Energy bounds for the spin-½ XX chain with random bonds

An infinite chain has spins Sₙ of length ½ (ħ = 1). A bond of type A adds SˣₙSˣₙ₊₁ + SʸₙSʸₙ₊₁ to H, and one of type B adds 0.25 (SˣₙSˣₙ₊₁ + SʸₙSʸₙ₊₁). Each bond is independently A with probability 1/2. Bound the ground-state energy per site, e.

Bounds are rounded outwards (lower ones down, upper ones up). Gaps and percentages come from the printed numbers.

Share each term equally among the windows of three spins that hold it. H is the sum of the windows' operators, so e is at least the mean of their lowest levels.

bonds | frequency | operator | lowest level
AA | 1/4 | 0.5 (Sˣ₁Sˣ₂ + Sʸ₁Sʸ₂) + 0.5 (Sˣ₂Sˣ₃ + Sʸ₂Sʸ₃) | −√2/4 ≈ −0.3536
AB | 1/4 | 0.5 (Sˣ₁Sˣ₂ + Sʸ₁Sʸ₂) + 0.125 (Sˣ₂Sˣ₃ + Sʸ₂Sʸ₃) | −√17/16 ≈ −0.2577
BA | 1/4 | 0.125 (Sˣ₁Sˣ₂ + Sʸ₁Sʸ₂) + 0.5 (Sˣ₂Sˣ₃ + Sʸ₂Sʸ₃) | −√17/16 ≈ −0.2577
BB | 1/4 | 0.125 (Sˣ₁Sˣ₂ + Sʸ₁Sʸ₂) + 0.125 (Sˣ₂Sˣ₃ + Sʸ₂Sʸ₃) | −√2/16 ≈ −0.0884

So e ≥ −0.2394.

On four spins equal shares give −0.2434. Shares may depend on the word, if they still add up along the chain. These optimized and rounded ones do better:

bonds | frequency | operator | lowest level
AAA | 1/8 | 0.3 (Sˣ₁Sˣ₂ + Sʸ₁Sʸ₂) + 0.4 (Sˣ₂Sˣ₃ + Sʸ₂Sʸ₃) + 0.3 (Sˣ₃Sˣ₄ + Sʸ₃Sʸ₄) | −√13/10 ≈ −0.3606
AAB | 1/8 | 0.3 (Sˣ₁Sˣ₂ + Sʸ₁Sʸ₂) + 0.6 (Sˣ₂Sˣ₃ + Sʸ₂Sʸ₃) + 0.1 (Sˣ₃Sˣ₄ + Sʸ₃Sʸ₄) | −√13/10 ≈ −0.3606
ABA | 1/8 | 0.1 (Sˣ₁Sˣ₂ + Sʸ₁Sʸ₂) + 0.05 (Sˣ₂Sˣ₃ + Sʸ₂Sʸ₃) + 0.1 (Sˣ₃Sˣ₄ + Sʸ₃Sʸ₄) | −√17/40 ≈ −0.1031
ABB | 1/8 | 0.1 (Sˣ₁Sˣ₂ + Sʸ₁Sʸ₂) + 0.1 (Sˣ₂Sˣ₃ + Sʸ₂Sʸ₃) + 0.05 (Sˣ₃Sˣ₄ + Sʸ₃Sʸ₄) | −√13/40 ≈ −0.0901
BAA | 1/8 | 0.1 (Sˣ₁Sˣ₂ + Sʸ₁Sʸ₂) + 0.6 (Sˣ₂Sˣ₃ + Sʸ₂Sʸ₃) + 0.3 (Sˣ₃Sˣ₄ + Sʸ₃Sʸ₄) | −√13/10 ≈ −0.3606
BAB | 1/8 | 0.1 (Sˣ₁Sˣ₂ + Sʸ₁Sʸ₂) + 0.8 (Sˣ₂Sˣ₃ + Sʸ₂Sʸ₃) + 0.1 (Sˣ₃Sˣ₄ + Sʸ₃Sʸ₄) | −√17/10 ≈ −0.4123
BBA | 1/8 | 0.05 (Sˣ₁Sˣ₂ + Sʸ₁Sʸ₂) + 0.1 (Sˣ₂Sˣ₃ + Sʸ₂Sʸ₃) + 0.1 (Sˣ₃Sˣ₄ + Sʸ₃Sʸ₄) | −√13/40 ≈ −0.0901
BBB | 1/8 | 0.05 (Sˣ₁Sˣ₂ + Sʸ₁Sʸ₂) + 0.15 (Sˣ₂Sˣ₃ + Sʸ₂Sʸ₃) + 0.05 (Sˣ₃Sˣ₄ + Sʸ₃Sʸ₄) | −√13/40 ≈ −0.0901

So e ≥ −0.2335.

From above, cut the chain into blocks in symmetrized ground states, so that cut bonds average to zero. For example, open blocks have ground energies −0.500 for A, −0.125 for B, −1.118 for AAA, −0.800 for AAB, −1.008 for ABA, −0.637 for ABB, −0.559 for BAB and −0.280 for BBB. Cuts chosen from left to right, each after seeing the bonds of the longest allowed block and the next bond, give e ≤ −0.180 for blocks of up to 2 spins, −0.204 for 4, −0.211 for 6, −0.2132 for 8 and −0.2142 for 10.

In the optimized lower bounds below, each window may pass to the next any operator on their common spins, which can beat the shares printed above. A gap is the distance to −0.2142, as a fraction of |e| ≈ 0.2142.

spins | words | equal shares | gap | optimized | gap | time
3 | 4 | −0.2394 | 12% | −0.2394 | 12% | 0.1 s
4 | 8 | −0.2434 | 14% | −0.2335 | 9.0% | 0.5 s
5 | 16 | −0.231 | 7.8% | −0.22311 | 4.2% | 2 s
6 | 32 | −0.232 | 8.3% | −0.2220 | 3.6% | 13 s

Hence −0.2220 ≤ e ≤ −0.2142. The lower bound comes from the optimized windows of six spins in this table, by a separate certificate that is not printed. As an uncertified estimate, a matrix-product state on a typical sample of 1500 bonds has −0.217 per site, which suggests that roughly 36% of this gap is the upper bound's.